Two atoms in a one-dimensional trap with a point barrier

Atoms A and B of masses 4 and 3 move on a continuous line, each in a harmonic trap with ħ = ω = 1, at whose centre sits a fixed point barrier C. Pairs repel by gδ(x − x′), with g(AB) = 0.5, g(AC) = 0.5 and g(BC) = 3. E is the third level of odd parity.

Bounds are rounded outwards (lower ones down, upper ones up). Gaps come from the printed numbers.

In mass-scaled coordinates this is a plane oscillator, where a pair of reduced mass μ makes a δ line of strength γ = g√μ: 0.5√(12/7) = 0.65465 for AB, 0.5√4 = 1.0000 for AC and 3√3 = 5.1962 for BC. Each ordering fills a wedge of angle φ, with cos²φ = (12/7) × 4/4² = 3/7 (49.11°) for BAC, cos²φ = (12/7) × 3/3² = 4/7 (40.89°) for ABC and φ = 90° for ACB. Free levels are 2, 2, 4, 4, 4, 4, 6, 6, …, and hard cores on all three pairs give 3 + 180°/90.00° in ACB, so 4 ≤ E ≤ 5.

Weinstein weakens each line by letting it act on only n Hermite modes. With G their free resolvent, each negative eigenvalue of 1/γ + G(ε) is a level lifted above ε. One mode for each line lifts this level by less than 0.01.

Rayleigh–Ritz with polynomials in each wedge's polar coordinates gives upper bounds. Gaps are relative to the shift from 4, about 0.380.
n | trial functions | lower | upper | gap | time
1 | hard cores | 4.00 | 5.00 | 263% | 70 ms
2 | 18 | 4.37 | 4.64 | 71% | 80 ms
4 | 60 | 4.38014 | 4.38049 | 0.092% | 0.097 s
8 | 126 | 4.3801716 | 4.3801764 | 0.0013% | 0.15 s
16 | 270 | 4.38017499 | 4.38017568 | 0.00018% | 0.29 s
So 4.38017499 ≤ E ≤ 4.38017568. Eight modes give 4.254 without AB (whose trial ⟨V⟩ is 0.098), 4.080 without AC (whose trial ⟨V⟩ is 0.183) and 4.043 without BC (whose trial ⟨V⟩ is 0.014).

The same methods enclose the other low levels of this symmetry.
level | free | bounds (lower at n = 8) | all cores hard
lowest | 2 | [2.490237, 2.490243] | 1 + 180°/90.00° ≈ 3.000 in ACB
second | 2 | [3.082658, 3.082694] | 1 + 180°/49.11° ≈ 4.665 in BAC
fourth | 4 | [4.466023, 4.466034] | 1 + 360°/90.00° ≈ 5.000 in ACB
fifth | 4 | [4.744350, 4.744357] | 1 + 180°/40.89° ≈ 5.402 in ABC
sixth | 4 | [5.02253, 5.02267] | 3 + 180°/49.11° ≈ 6.665 in BAC

Scaling all couplings:
g(AB), g(AC), g(BC) | lower at n = 16 | upper
0.05, 0.05, 0.3 | 4.0450374 | 4.0450375
0.25, 0.25, 1.5 | 4.2109381 | 4.2109384
1, 1, 6 | 4.6029588 | 4.6029612
5, 5, 30 | 4.9138851 | 4.9138896